The ground-state spin of spins 5/2 on a doubly bridged pair of triangles

All 6 sites have spin s = 5/2. H = Σ J Sᵢ·Sⱼ over 8 bonds:
J = 2 on 2–5, 3–4
J = 1 on 1–2, 1–3, 2–3, 4–5, 4–6, 5–6
Without diagonalizing, which total spin from 0 to 15 has the least energy E(S)? M is the total Sᶻ.

Bounds are rounded outwards (lower ones down, upper ones up). Differences and the percentage come from the printed bounds.

Lieb–Mattis fails on the loop 1–2–3–1, with its 3 antiferromagnetic bonds. A best collinear state turns 2, 4 down and frustrates 1–3, 5–6, for an energy −62.5 + 2×12.5 = −37.5 and |M| = 5. Others tie with it at |M| = 0.

S(A) sums the spins on the sites A, and a ⊗ b → c gives the sizes of two spins and of their sum. In a coupled state Sᵢ acts as gᵢS(A) (projection theorem), with g = 1 at first. Joining A to B adds the energy K times the product S(A)·S(B), where K = Σ J gᵢgⱼ over the bonds between them:
  Align S(3,6) to 5: g = 1/2.
  S(3,6) with S₄, 5 ⊗ 5/2 → 5/2: product (8.75 − 30 − 8.75)/2 = −15, K = 2×(1/2) + 1×(1/2) = 1.5, energy −22.5; g scales by (30 − 15)/8.75 = 12/7 and −5/7.
  S₁ with S(3,4,6), 5/2 ⊗ 5/2 → 2: product (6 − 8.75 − 8.75)/2 = −5.75, K = 1×(6/7) = 6/7, energy −69/14; g scales by 1/2 and 1/2.
  S(1,3,4,6) with S₅, 2 ⊗ 5/2 → 9/2: product (24.75 − 6 − 8.75)/2 = 5, K = 1×(−5/14) + 1×(3/7) = 1/14, energy 5/14; g scales by (6 + 5)/24.75 = 4/9 and 5/9.
  S(1,3,4,5,6) with S₂, 9/2 ⊗ 5/2 → 2: product (6 − 24.75 − 8.75)/2 = −13.75, K = 1×(2/9) + 1×(4/21) + 2×(5/9) = 32/21, energy −440/21.
So min E ≤ −22.5 − 69/14 + 5/14 − 440/21 = −2017/42, with S = 2. A matrix-product state certifies E(0) ≤ −53.171. Any sector with a lower bound above that is out.

Split H − 2.5M into solvable pieces, whose minima add up to a lower bound. M′ is a piece's own M:
  2 S₂·S₅ is least at 5/2 ⊗ 5/2 → 0: 2×(−8.75) = −17.5; likewise S₃·S₄
  0.5 S(1,2,3)² − 2.5M′ is least at spin 3/2: 0.5×3.75 − 2.5×(3/2) = −1.875; likewise S(4,5,6)²
The pieces' fields total 2.5 on every site. Subtract the squares' s(s+1) terms, 26.25. The sum is −2×17.5 − 2×1.875 − 26.25 = −65, so at M = S, E(S) ≥ −65 + 2.5S. That reaches −53.171 at S ≈ 4.73, and excludes S ≥ 5.

A moment bound minimizes ⟨H⟩ requiring only ⟨O†O⟩ ≥ 0 for spin polynomials O of a given degree (at degree 3, scalars and vectors on connected sites), and that S² acts as S(S+1) in the moments used. Optimality adds two facts about a sector's lowest state: ⟨[H, Sᵢ·Sⱼ×Sₖ]⟩ = 0, and ⟨[O, [H, O]]⟩ ≥ 0 for O = Σ c Sᵢ·Sⱼ. Certified bounds on E(S) (costs are for S = 0), with a dash where one wasn't run:
S | multiplets | degree 1 (6 moments, <0.1 s) ≥ | degree 2 (45, <0.1 s) ≥ | + optimality (45, <0.1 s) ≥ | + degree 3 (157, 0.3 s) ≥ | trial ≤
0 | 111 | −61.251 | −54.104 | −53.822 | −53.190 | −53.171
1 | 315 | −60.751 | −53.623 | −53.367 | −52.749 | −52.674
2 | 475 | −59.751 | −52.647 | – | – | −48.023
3 | 575 | −58.251 | −51.170 | – | – | –
4 | 609 | −56.251 | −49.182 | – | – | –
The spins not listed are already excluded.

Degree 1 removes none; degree 2 removes S = 2, 3 and 4; optimality removes none; degree 3 removes S = 1. E(0) is enclosed to 0.019 (0.036% of 53.171). So the ground state has S = 0. The lowest level of another spin lies between −52.749 + 53.171 = 0.422 and −52.674 + 53.19 = 0.516 higher.

Uncertified, symmetrized ⟨Sᵢ·Sⱼ⟩ at S = 0 in the last relaxation (trial state in brackets), for one bond of each symmetry class: −4.29 (−4.29) on 1–2, −2.27 (−2.26) on 2–3, −7.87 (−7.87) on 2–5.